Proving Temple's hypothesis for ¹Σ⁺, ³Σ⁺ and ³Π in two electrons on charges 2 and 3/2 at R = 1.25 bohr

Two electrons move in the continuum around fixed point charges: X(1) and X(2) are a distance R apart, where R = 1.25. In atomic units Ĥ = h₁ + h₂ + 1/r₁₂, with h = −∇²/2 − 2/r_X(1) − (3/2)/r_X(2). Energies omit the Coulomb energy among the centres, 3/1.25 = 2.4. The point group is C∞v, of whose rotations about the z axis only multiples of 45° are used to sort the states. In each of the sectors ¹Σ⁺ (totally symmetric), ³Σ⁺ and ³Π (transforming like x), the levels are E₀ ≤ E₁ ≤ …, with each multiplet counted once. How much repulsion must a bound on E₁ keep for Temple's inequality to bound E₀?

Bounds are rounded outwards (lower ones and ρ down, upper ones up). Gaps and widths come from the printed numbers, and the gaps are rounded up.

For a normalized ψ of K symmetrized correlated Gaussians, λ = ⟨Ĥ⟩ is an upper bound and r = (Ĥ − λ)ψ is the residual. If λ < ρ ≤ E₁, then (Ĥ − E₀)(Ĥ − ρ) ≥ 0, which gives Temple's E₀ ≥ λ − ‖r‖²/(ρ − λ). Even with half its kinetic energy, h is certified to stay above −5.4. So with T the electrons' kinetic energy and any s > 0, Ĥ + c ≥ (T + s)/2 for c = 10.8 + s/2. Dividing the product by Ĥ + c discounts the residual's short wavelengths, and gives the weighted bound E₀ ≥ λ − μ(ρ + c)/(ρ − λ) for a certified μ ≥ 2⟨r|(T + s)⁻¹|r⟩. Both norms are rounded up far enough to cover the rounding of λ.

The states of h below −0.3 are counted by the eigenvalues above 1 of its Birman–Schwinger kernel. Expanding that in 1300 Sturmians, with a bound on the rest, shows that eigenvalue number 31 is at most 0.938, so there are only 30: 10×σ + 6×π + 3×δ + φ. Gaussian orbitals |i⟩ approximate those, and 2×π + 3×σ more, marked °, allow for correlation. Bounds on their residuals prove h ≥ Σ eᵢ|i⟩⟨i| − 0.3(1 − P), where P projects on all 37. These are the main ones used below, with their radius about the centre of charge, their mean inverse distance from each kind of centre (which shows where they sit) and their e:

orbital | √⟨r²⟩ | ⟨1/r_X(1)⟩ | ⟨1/r_X(2)⟩ | e
1σ | 0.896 | 1.83 | 1.10 | −3.337
2σ | 1.29 | 1.09 | 1.43 | −2.034
1π | 1.87 | 0.67 | 0.63 | −1.293
3σ | 2.58 | 0.59 | 0.48 | −1.092
4σ | 3.4 | 0.42 | 0.47 | −0.777
5σ | 2.9 | 0.45 | 0.46 | −0.731
2π | 3.1 | 0.40 | 0.41 | −0.696
3π | 4.3 | 0.33 | 0.31 | −0.609
6σ | 5.2 | 0.29 | 0.26 | −0.539
7σ | 6.4 | 0.23 | 0.25 | −0.419
4π | 6.3 | 0.22 | 0.22 | −0.389
5π | 5.3 | 0.22 | 0.22 | −0.388
7π° | 2.9 | 0.76 | 0.86 | −0.042
12σ° | 2.7 | 1.36 | 1.14 | −0.023
13σ° | 3.2 | 1.60 | 0.79 | 0.120

Without repulsion a configuration has its bare energy, the sum of its e. A state with an electron outside P is only known to lie above −3.337 − 0.3 = −3.637, a ceiling on every bound from these orbitals. Bazley's projection restores part of the repulsion: by Cauchy–Schwarz, 1/r₁₂ is at least the operator that is (Q r₁₂ Q)⁻¹ on a set Q of configurations and 0 elsewhere, so that replacement lowers every level. A bound is set either by an eigenvalue of the matrix inside Q or by something left outside. Q starts from the lowest two configurations. Each later step adds the lowest one outside if that holds the bound down, and otherwise the one that gains most at that step. The first few give a certificate: with their bare energies D on a diagonal and a rounded matrix M ≥ Q r₁₂ Q, completing squares in D + M⁻¹ − x leaves as many negative ones as there are eigenvalues below x. That is done with the exact M⁻¹ and shown rounded, without terms under 0.0005, and rounding M and x can leave it a little below the table's row for the same configurations. The conclusions use each table's last row, and not these short certificates. Each table also shows how far below λ the two bounds on E₀ fall with that ρ, rounded up.

¹Σ⁺ has 13·14/2 (σ⊗σ) + 8·9/2 (π⊗π) + 3·4/2 (δ⊗δ) + 1·2/2 (φ⊗φ) = 134 configurations. With K = 256 (20 s), λ = −5.59588930, ‖r‖² = 0.0683, s = 2, c = 11.8 and μ = 8.24×10⁻⁷.

added to Q | its bare energy | ρ set by | ρ | ρ − λ | Temple gap | weighted gap
nothing |  | 1σ 2σ | −5.371 | 0.22488930 | 0.304 | 0.00002356
(1σ)² | −3.337 − 3.337 = −6.674 | 1σ 2σ | −5.371 | 0.22488930 | 0.304 | 0.00002356
1σ 2σ | −3.337 − 2.034 = −5.371 | Q's matrix | −4.543 | 1.05288930 | 0.0649 | 0.00000568
1σ 12σ° | −3.337 − 0.023 = −3.360 | Q's matrix | −4.527 | 1.06888930 | 0.0639 | 0.00000561
1σ 4σ | −3.337 − 0.777 = −4.114 | Q's matrix | −4.507 | 1.08888930 | 0.0628 | 0.00000552
1σ 7σ | −3.337 − 0.419 = −3.756 | Q's matrix | −4.497 | 1.09888930 | 0.0622 | 0.00000548
1π 7π° | −1.293 − 0.042 = −1.335 | Q's matrix | −4.493 | 1.10288930 | 0.0620 | 0.00000546
all 134 |  | Q's matrix | −4.439 | 1.15688930 | 0.0591 | 0.00000525

Dropping the repulsion already gives ρ > λ. For the first three, with x = −4.528:

rows of M | rows of M⁻¹, to four decimals | diagonal of D + M⁻¹ − x
1.116  −0.153  0.027 | 0.9114  0.1126  0.0028 | −1.2346
−0.153  1.245  −0.271 | 0.1126  0.8401  0.1057 | −0.0029
0.027  −0.271  2.125 | 0.0028  0.1057  0.4840 | 1.6520

The quadratic form is about 1.652(v₃ + 0.002v₁ + 0.064v₂)² − 1.235(v₁ − 0.091v₂)² + 0.0005v₂². Outside Q nothing is below 1σ 3σ at −4.429, so E₁ ≥ −4.528, against the table's −4.527.

³Σ⁺ has 13·12/2 (σ⊗σ) + 8·7/2 (π⊗π) + 3·2/2 (δ⊗δ) = 109 configurations. With K = 256 (19 s), λ = −4.7185064, ‖r‖² = 0.0632, s = 2, c = 11.8 and μ = 1.84×10⁻⁶.

added to Q | its bare energy | ρ set by | ρ | ρ − λ | Temple gap | weighted gap
nothing |  | 1σ 3σ | −4.429 | 0.2895064 | 0.219 | 0.0000469
1σ 2σ | −3.337 − 2.034 = −5.371 | 1σ 3σ | −4.429 | 0.2895064 | 0.219 | 0.0000469
1σ 3σ | −3.337 − 1.092 = −4.429 | 1σ 4σ | −4.114 | 0.6045064 | 0.105 | 0.0000234
1σ 4σ | −3.337 − 0.777 = −4.114 | 1σ 5σ | −4.068 | 0.6505064 | 0.0972 | 0.0000219
1σ 5σ | −3.337 − 0.731 = −4.068 | Q's matrix | −4.034 | 0.6845064 | 0.0924 | 0.0000209
1σ 6σ | −3.337 − 0.539 = −3.876 | Q's matrix | −4.028 | 0.6905064 | 0.0916 | 0.0000208
1σ 13σ° | −3.337 + 0.120 = −3.217 | Q's matrix | −4.022 | 0.6965064 | 0.0908 | 0.0000206
all 109 |  | Q's matrix | −4.007 | 0.7115064 | 0.0889 | 0.0000202

Dropping the repulsion already gives ρ > λ. For the first three, with x = −4.035:

rows of M | rows of M⁻¹, to four decimals | diagonal of D + M⁻¹ − x
1.702  −0.052  −0.287 | 0.5964  0.0097  0.0509 | −0.7396
−0.052  2.530  0.125 | 0.0097  0.3961  −0.0140 | 0.0021
−0.287  0.125  3.338 | 0.0509  −0.0140  0.3045 | 0.2255

The quadratic form is about −0.740(v₁ − 0.013v₂ − 0.069v₃)² + 0.229(v₃ − 0.058v₂)² + 0.0015v₂². Outside Q nothing is below 1σ 5σ at −4.068, so E₁ ≥ −4.068.

³Π has 13·8 (σ⊗π) + 8·3 (π⊗δ) + 3·1 (δ⊗φ) = 131 configurations. With K = 256 (28 s), λ = −4.084395, ‖r‖² = 0.0824, s = 2, c = 11.8 and μ = 8.32×10⁻⁶. This ψ also reaches ³Φ, which Bazley's bound puts above −3.637.

added to Q | its bare energy | ρ set by | ρ | ρ − λ | Temple gap | weighted gap
nothing |  | 1σ 2π | −4.033 | 0.051395 | 1.61 | 0.001258
1σ 1π | −3.337 − 1.293 = −4.630 | 1σ 2π | −4.033 | 0.051395 | 1.61 | 0.001258
1σ 2π | −3.337 − 0.696 = −4.033 | 1σ 3π | −3.946 | 0.138395 | 0.596 | 0.000473
1σ 3π | −3.337 − 0.609 = −3.946 | 1σ 4π | −3.726 | 0.358395 | 0.230 | 0.000188
1σ 4π | −3.337 − 0.389 = −3.726 | 1σ 5π | −3.725 | 0.359395 | 0.230 | 0.000187
1σ 5π | −3.337 − 0.388 = −3.725 | Q's matrix | −3.707 | 0.377395 | 0.219 | 0.000179
1σ 7π° | −3.337 − 0.042 = −3.379 | Q's matrix | −3.704 | 0.380395 | 0.217 | 0.000178
all 131 |  | Q's matrix | −3.699 | 0.385395 | 0.214 | 0.000175

Dropping the repulsion already gives ρ > λ. For the first three, with x = −3.706:

rows of M | rows of M⁻¹, to four decimals | diagonal of D + M⁻¹ − x
2.01  −0.09  −0.50 | 0.5136  0.0135  0.0621 | −0.4104
−0.09  3.05  0.08 | 0.0135  0.3284  −0.0047 | 0.0014
−0.50  0.08  4.12 | 0.0621  −0.0047  0.2503 | 0.0103

The quadratic form is about −0.410(v₁ − 0.033v₂ − 0.151v₃)² + 0.0197(v₃ − 0.136v₂)² + 0.0015v₂². Outside Q nothing is below 1σ 4π at −3.726, so E₁ ≥ −3.726.

Below, E₀ is enclosed by λ and the smallest gap. Separate Ritz calculations bound E₁ from above. The width of E₀'s enclosure is given relative to the ionization energy (the ion's ground energy, from a separate trial function, less this level's upper bound: −3.336 + 5.595 = 2.259 for ¹Σ⁺, −3.336 + 4.718 = 1.382 for ³Σ⁺, −3.336 + 4.084 = 0.748 for ³Π).

sector | leading configurations of E₀ → E₁ (uncertified) | E₀ | width | E₁ | E₁ − E₀
¹Σ⁺ | (1σ)² (95%) → 1σ 2σ (88%) | [−5.59589455, −5.59588930] | 0.00023% | [−4.439, −4.380] | [1.156, 1.216]
³Σ⁺ | 1σ 2σ (98%) → 1σ 3σ (94%) | [−4.7185266, −4.7185064] | 0.0015% | [−4.007, −3.999] | [0.711, 0.720]
³Π | 1σ 1π (94%) → 1σ 2π (80%) | [−4.084570, −4.084395] | 0.023% | [−3.699, −3.690] | [0.385, 0.395]

The second Ritz value of ψ's Gaussians, −4.377 in ¹Σ⁺, −3.997 in ³Σ⁺ and −3.667 in ³Π, is above E₁ and would be a false ρ. The lowest triplet is ³Σ⁺, as the same methods give ³Π ≥ −4.084570, ³Δ ≥ −3.681 and at least −3.637 in every other sector.